Certified correlations of a spin-½ Heisenberg strip with three sites, one triangle and one square per cell

Each cell n ∈ ℤ has spins aₙ, bₙ and cₙ of length ½ (ħ = 1), and

H = Σₙ [aₙ·bₙ + aₙ·cₙ + cₙ·bₙ₊₁ + aₙ·bₙ₊₁ + bₙ·cₙ₊₁ + cₙ·aₙ₊₂].

Bound the mean of O = bₙ·aₙ₊₁, averaged over n, in every ground state, and then other correlations.

Bounds are rounded outwards (lower ones down, upper ones up). Widths come from the printed bounds.

The spectrum of O runs from −0.75 to 0.25. A matrix-product state of bond dimension χ = 48 has energy at most U = −1.6215 per cell. A ground state of H is a trial state for H + tΣₙO, so if that operator's energy is at least L(t), then t⟨O⟩ ≥ L(t) − U.

For t = 2, that operator is the sum of the translates of

K = 0.6 a₁·b₁ + 0.4 a₂·b₂ + 0.05 a₁·c₁ + 0.95 a₂·c₂ + c₁·b₂ + a₁·b₂ + b₁·c₂ + c₁·a₃ + 0.9 b₁·a₂ + 1.1 b₂·a₃.

The sectors of K begin at −2.33804 for total spin ½, −1.916 for 3/2, −0.302 for 5/2 and 2 for 7/2. So ⟨O⟩ ≥ (−2.339 + 1.6215)/2 ≥ −0.359.

Averaged over translations, any state's density matrix on the consecutive sites a₁, b₁, c₁, a₂, b₂, c₂, a₃, b₃, c₃, a₄, b₄ (written a₁…b₄) has equal marginals on its first and last eight spins. Minimizing the energy over all such matrices, at round values of t picked with hindsight from the optimization below, gives:

t | L(t) | ⟨O⟩
−10 | −4.057 | ≤ 0.244
−5 | −2.822 | ≤ 0.241
−2 | −2.105 | ≤ 0.242
0.5 | −1.702 | ≥ −0.161
1 | −1.726 | ≥ −0.105
2 | −1.906 | ≥ −0.143

With t optimized for each side, and shown rounded, the interval closes as follows. Each row rests on separate certificates, which are not printed. At infinite t, H drops out, which leaves a bound on O alone, such as an end of its spectrum. Widths are fractions of the operator's spectral range.

best cluster tried of each length, by L(0) | L(0) | best t (lower, upper) | ⟨O⟩ | width | time
a₁…a₃ | −2.289 | 2.41, −∞ | −0.311 to 0.25 | 56% | 0.1 s
b₁…c₃ | −2.284 | 2.42, −∞ | −0.284 to 0.25 | 53% | 0.1 s
b₁…a₄ | −1.867 | 1.94, −4.9 | −0.224 to 0.243 | 47% | 0.2 s
a₁…a₄ | −1.770 | 1.52, −3.5 | −0.186 to 0.240 | 43% | 0.6 s
a₁…b₄ | −1.721 | 1.101, −3.2 | −0.103 to 0.239 | 34% | 3 s

Without any U, a₁…b₄ allows −0.75 to 0.25; with U = −0.99999 (χ = 1), −0.442 to 0.25; with U = −1.348 (χ = 2), −0.278 to 0.25; with U = −1.478 (χ = 4), −0.206 to 0.25; with U = −1.586 (χ = 8), −0.133 to 0.247.

The same method bounds other means. The last two columns, from the density matrix that gives L(0) and from the trial state, are uncertified.

operator | spectral range | proved on a₁…b₄ | width | at L(0) | trial state
aₙ·bₙ | 1 | −0.593 to −0.032 | 56% | −0.370 | −0.457
aₙ·cₙ | 1 | −0.459 to 0.049 | 51% | −0.185 | −0.289
aₙ·bₙ₊₁ | 1 | −0.503 to 0.234 | 74% | −0.147 | 0.084
bₙ·cₙ₊₁ | 1 | −0.555 to −0.197 | 36% | −0.417 | −0.335
bₙ·cₙ | 1 | −0.228 to 0.241 | 47% | 0.049 | 0.158
bₙ·aₙ₊₁ | 1 | −0.103 to 0.239 | 34% | 0.085 | 0.138
aₙ·aₙ₊₁ | 1 | −0.300 to 0.199 | 50% | 0.003 | −0.095
cₙ·cₙ₊₁ | 1 | −0.327 to 0.182 | 51% | −0.063 | −0.161
aₙ·cₙ₊₁ | 1 | −0.072 to 0.25 | 32% | 0.169 | 0.166

The signs of ⟨aₙ·cₙ⟩, ⟨aₙ·bₙ₊₁⟩, ⟨bₙ·cₙ⟩, ⟨bₙ·aₙ₊₁⟩, ⟨aₙ·aₙ₊₁⟩, ⟨cₙ·cₙ₊₁⟩ and ⟨aₙ·cₙ₊₁⟩ stay open.